Ground state of 19 particles with the inverse-cube repulsion 1/r³ on an oblate spheroid

19 identical classical particles lie on the spheroid ρ² + (z/0.25)² = 1 (ρ is the distance from the z axis). Each of the 171 pairs adds v = 1/r³, with r the straight-line distance. Enclose the lowest energy E₀ over all configurations.

Bounds are rounded outwards (lower ones down, upper ones up). Gaps come from the printed bounds.

The tangent in r² at r = 1.45 gives v ≥ 0.82004 − 0.23402r² (rounded outwards). All points lie in a ball of squared radius 1, so Σ_pairs r² ≤ 361, and E₀ ≥ 55. A regular 19-gon at ρ = 1 has the distances 0.329, 0.649, 0.952, 1.228, 1.471, 1.674, 1.832, 1.939, 1.993. Unrounded, they give v = 28.03, 3.651, 1.159, 0.5395, 0.3139, 0.2130, 0.1628, 0.1372, 0.1263, so E₀ ≤ 653.

The best of 600 numerical descents (point group Cs), with its particles grouped by place on the meridian, and with distances and energies from the unrounded positions:
particles | ρ | z | azimuths φ (°) | nearest r | Σv within
4 | 0.47 to 0.48 | 0.22 | 49 139 229 319 | 0.57 | 15.69
11 | 1 | −0.01 to 0.01 | 0 33 66 98 131 164 197 229 262 295 327 | 0.562 | 76.65
4 | 0.473 | −0.22 | 4 94 184 274 | 0.57 | 15.69
Pairs between rows add 65.76 (1 with 2), 51.64 (1 with 3), 65.76 (2 with 3). The total, verified and rounded up, gives E₀ ≤ 291.2.

Let K(x, x′) = Σ_m K_m(s, s′) cos m(φ − φ′), s being the place on the meridian. If each K_m is a positive semidefinite form in a few functions of s, then Σ_ij K, with i = j included, is a sum of squares. Subtracting it and sharing the one-body terms among the pairs gives E₀ ≥ 171 min [v − 2K(x, x′) + W(x) + W(x′)] with W = −K(x, x)/18. With functions adapted to the trial configuration above, a semidefinite program picks K at sampled positions, and the minimum is then bounded rigorously on small cells that cover all positions. Its dual, the relaxed optimum, is a pair distribution that no configuration need have. The table gives its (uncertified) particle count and mean z in zones cut midway between the rows above. Gaps are relative to 19a|v′(a)| = 318, with a = 0.564 the median nearest distance.
functions for m = 0, 1, … | relaxed optimum | lower bound | gap | seconds
4 1 1 1 1 | 1.67 at 0.24, 15.58 at ≈0, 1.75 at −0.24 | 183 | 34% | 3.2
4 3 3 1 1 1 | 2.12 at 0.23, 14.67 at ≈0, 2.21 at −0.23 | 233.3 | 18% | 3.4
7 5 4 3 3 1 1 1 1 | 3.29 at 0.22, 12.41 at ≈0, 3.3 at −0.22 | 281.2 | 3.1% | 5.6
10 7 7 6 5 4 3 3 2 1 1 1 | 3.6 at 0.22, 11.79 at ≈0, 3.61 at −0.22 | 287.9 | 1.0% | 7.0
13 11 9 9 8 7 6 5 5 4 3 3 2 1 1 1 1 | 3.58 at 0.22, 11.84 at ≈0, 3.58 at −0.22 | 288.5 | 0.85% | 21

A harmonic costs nothing on a thin ring where its own sum vanishes. On the trial's largest row, the unrounded angles give Σ_ij cos m(φ − φ′) = 0, 8×10⁻⁹, 0.001, 0, 6×10⁻⁶, 6×10⁻⁶, 0, 0.01, 1×10⁻⁷, 5×10⁻⁸, 120.97, 8×10⁻⁸, 4×10⁻⁷, 0.02 for m = 1 to 14. Of the best kernel's gap of 2.7 (with shares from unrounded values), 44% is the trial's Σ_ij K, led by m = 0 (42%). Passing from sampled positions to whole cells loses 10%, and the rest is pairs above the minimum.

The number n of particles with |z| < 0.25 cos(9π/32) ≈ 0.159 is 11 in the trial and 11.84 in the best kernel's relaxed optimum. Once n is fixed, pairs with two, one or no particles there can have separate minima. For n = 11 a new kernel gives 55 × 1.3406 + 88 × 1.8323 + 28 × 1.9826 ≥ 290.4. One more kernel is made for n = 0 to 10 together and one for n = 12 to 19 together (53 s in all), and each n takes the best bound from any kernel, the earlier ones included:
n | E, at least
0 to 8 | 315.8
9 | 307.7
10 | 298.9
11 | 290.4
12 | 288.6
13 | 290.2
14 to 19 | 291.7
Bounds above 291.2 rule out all but n = 11 to 13 for a ground state. In all, 288.6 ≤ E₀ ≤ 291.2, a gap of 0.82% against the tangent's 74%.